Three different atoms in a one-dimensional trap

Atoms A, B and C of masses 4, 1 and 1 move on a continuous line, each in a harmonic trap with ħ = ω = 1. Pairs repel by gδ(x − x′), with g(AB) = 0, g(AC) = 10 and g(BC) = 2. E is the second level of even parity of the internal motion, without the centre of mass's ½.

Bounds are rounded outwards (lower ones down, upper ones up). Gaps come from the printed numbers.

In mass-scaled coordinates this is a plane oscillator, where a pair of reduced mass μ makes a δ line of strength γ = g√μ: 10√(4/5) = 8.9443 for AC and 2√(1/2) = 1.4142 for BC. Each ordering fills a wedge of angle φ, with cos²φ = (4/5) × (4/5)/4² = 1/25 (78.463°) for BAC, cos²φ = (4/5) × (1/2)/1² = 2/5 (50.768°) for ABC and cos²φ = (4/5) × (1/2)/1² = 2/5 (50.768°) for ACB. Free levels are 1, 3, 3, 3, 5, 5, 5, 5, …, and hard cores on all three pairs give 1 + 180°/50.768° in ABC, so 3 ≤ E ≤ 4.546.

In the free states with (2, 0), (1, 1) and (0, 2) quanta along and across AB, √π V = 8.9443 × [[0.4624, −0.1219, 0.0576], [−0.1219, 0.1152, 0.2605], [0.0576, 0.2605, 0.9224]] + 1.4142 × [[17/50, −0.0693, 9/25], [−0.0693, 18/25, −0.2771], [9/25, −0.2771, 11/25]] ≈ [[4.617, −1.188, 1.024], [−1.188, 2.049, 1.938], [1.024, 1.938, 8.872]], with eigenvalues 0.981, 5.070 and 9.486, so first order estimates 3 + 0.981/√π = 3.553.

Weinstein weakens each line by letting it act on only n Hermite modes. With G their free resolvent, each negative eigenvalue of 1/γ + G(ε) is a level lifted above ε. One mode for each line lifts this level by less than 0.01.

Rayleigh–Ritz with polynomials in each wedge's polar coordinates gives upper bounds. Gaps are relative to the shift from 3, about 0.424.
n | trial functions | lower | upper | gap | time
1 | 7 | 3.00 | 4.21 | 285% | 50 ms
2 | 19 | 3.423 | 3.446 | 5.4% | 80 ms
4 | 61 | 3.42378 | 3.42390 | 0.028% | 70 ms
8 | 127 | 3.423846 | 3.423873 | 0.0064% | 0.15 s
16 | 271 | 3.4238640 | 3.4238724 | 0.0020% | 0.28 s
32 | 433 | 3.4238694 | 3.4238724 | 0.00071% | 0.60 s
So 3.4238694 ≤ E ≤ 3.4238724. Eight modes give 3.000 without AC (whose trial ⟨V⟩ is 0.002) and 3.000 without BC (whose trial ⟨V⟩ is 0.263).

The same methods enclose the other low levels of this symmetry.
level | free | bounds (lower at n = 8) | all cores hard
lowest | 1 | [2.14581, 2.14645] | 1 + 180°/78.463° ≈ 3.294 in BAC
third | 3 | [3.93446, 3.93467] | 1 + 180°/50.768° ≈ 4.546 in ACB
fourth | 3 | [4.1103, 4.1118] | 3 + 180°/78.463° ≈ 5.294 in BAC
fifth | 5 | [5.045049, 5.045051] | 1 + 360°/78.463° ≈ 5.588 in BAC
sixth | 5 | [5.384123, 5.384192] | 3 + 180°/50.768° ≈ 6.546 in ABC

Scaling all couplings:
g(AC), g(BC) | lower at n = 16 | upper
1, 0.2 | 3.0549145 | 3.0549147
5, 1 | 3.2520127 | 3.2520167
20, 4 | 3.5896949 | 3.5897021
100, 20 | 3.7491420 | 3.7491431